Four electrons on a ring with two barriers

Four electrons (ħ = m = 1) move in the continuum on a ring of circumference 6, with −3 ≤ x ≤ 3, in the potential v(x) = 2χ[−1.25, −0.75] + χ[0.5, 1.5], where χ is 1 on its interval and 0 elsewhere. They have the softened Coulomb repulsion w(r) = 1/√(r² + 1) along the chord r = (6/π)|sin(πΔx/6)|. E is the lowest singlet without flux. What does a flux Φ of half a quantum do?

Bounds, including those on w and one-electron levels, are rounded outwards (lower ones down, upper ones up). Tabulated gaps come from the printed numbers.

The lowest one-electron levels are:
Φ | orbital | free wavenumber | energy to first order in v | certified at least
0 | 1 | 0 | 0 + 0.333 | 0.206
0 | 2, 3 | ±(1/3)π | 0.548 + 0.333 ± 0.150 | 0.783, 0.913
0 | 4, 5 | ±(2/3)π | 2.193 + 0.333 ± 0.119 | 2.408, 2.702
½ | 1, 2 | ±(1/6)π | 0.137 + 0.333 ± 0.162 | 0.242, 0.560
½ | 3, 4 | ±(1/2)π | 1.234 + 0.333 ± 0.256 | 1.304, 1.808
Dropping w gives E ≥ 2 × 0.206 + 2 × 0.783 = 1.978, and w ≥ w(6/π) ≥ 0.463 for each of six pairs raises that to 4.756.

A preliminary trial state gives E ≤ 5.67. Bazley's inequality w ≥ P[P(w + c)⁻¹P]⁻¹P − c holds for any projection P and shift c > 0. If P keeps the orbital products with energy under the cutoff 5.67 + 6c, all others stay at or above 5.67, and a finite matrix gives the bound. Projected singly, the pairs in the orbitals (1,1,2,2), even or odd under exchange, would trade means for harmonic means:
pair | number | ⟨w⟩ | 1/⟨1/(w + 0.05)⟩ − 0.05
(1,1) even | 1 | 0.720 | 0.675
(1,2) odd | 3 | 0.594 − 0.071 ≈ 0.523 | 0.514
(1,2) even | 1 | 0.594 + 0.071 ≈ 0.665 | 0.620
(2,2) even | 1 | 0.753 | 0.698
First order is about 1.978 + 0.720 + 3 × 0.523 + 0.665 + 0.753 ≈ 5.685. The cutoff 5.97 keeps 27 singlets and gives 5.659. The best trial state's main configurations in the first eight orbitals have these uncertified weights.
orbitals | energy | in that matrix's lowest state | in the best trial state
(1,1,2,2) | 2 × 0.206 + 2 × 0.783 = 1.978 | 0.9917 | 0.9914
(2,2,3,3) | 2 × 0.783 + 2 × 0.913 = 3.392 | 0.0046 | 0.0048
(1,2,3,5) | 0.206 + 0.783 + 0.913 + 2.702 = 4.604 | 0.0015 | 0.0016
(1,1,3,3) | 2 × 0.206 + 2 × 0.913 = 2.238 | 0.0006 | 0.0005
(1,1,2,3) | 2 × 0.206 + 0.783 + 0.913 = 2.108 | 0.0004 | 0.0003
(1,1,5,5) | 2 × 0.206 + 2 × 2.702 = 5.816 | 0.0002 | 0.0002
all others | – | 0.0010 | 0.0012

Rayleigh–Ritz gives upper bounds, and gaps are relative to w's effect, 3.69.
c | cutoff | states | lower | upper | gap | time
0.05 | 5.97 | 27 | 5.659 | 5.670 | 0.30% | 70 ms
0.5 | 8.67 | 70 | 5.6659 | 5.6688 | 0.079% | 90 ms
1.5 | 14.67 | 236 | 5.66809 | 5.66837 | 0.0076% | 0.17 s
3 | 23.67 | 669 | 5.66823 | 5.66835 | 0.0033% | 0.54 s
At the fixed cutoff 14.67, c = 0.075 gives 5.66779, c = 0.75 gives 5.66801, c = 1.5 gives 5.66809 and c = 1.65 gives only the omitted states' 14.67 − 6 × 1.65 = 4.77. Altogether 5.66823 ≤ E ≤ 5.66835. Even without w, the enclosures of the orbital energies would leave a gap of 0.00010.

The same method encloses the other states.
state | bound without w | main orbitals and weight | lower | upper | minus E
lowest triplet at Φ = 0 | 2.108 | (1,1,2,3), 99% | 5.77244 | 5.77257 | [0.10409, 0.10434]
lowest quintet at Φ = 0 | 4.310 | (1,2,3,4), over 99% | 7.80460 | 7.80473 | [2.13625, 2.13650]
lowest singlet at Φ = ½ | 1.604 | (1,1,2,2), 99% | 5.29423 | 5.29436 | [−0.37412, −0.37387]
lowest triplet at Φ = ½ | 2.348 | (1,1,2,3), 99% | 6.014744 | 6.014839 | [0.346394, 0.346609]
lowest quintet at Φ = ½ | 3.914 | (1,2,3,4), over 99% | 7.40943 | 7.40958 | [1.74108, 1.74135]
The flux lowers the ground state by between 0.37387 and 0.37412. The ground state is a singlet at both fluxes.

Other repulsions give:
w | ground state at Φ = 0 | at Φ = ½ | shift
0.1/√(r² + 1) | singlet [2.35082, 2.35093] | singlet [1.97683, 1.97696] | [−0.37410, −0.37386]
0.25/√(r² + 1) | singlet [2.90562, 2.90574] | singlet [2.53236, 2.53249] | [−0.37338, −0.37313]
0.5/√(r² + 1) | singlet [3.82850, 3.82862] | singlet [3.45569, 3.45582] | [−0.37293, −0.37268]
1.5/√(r² + 1) | singlet [7.50085, 7.50101] | singlet [7.12384, 7.12401] | [−0.37717, −0.37684]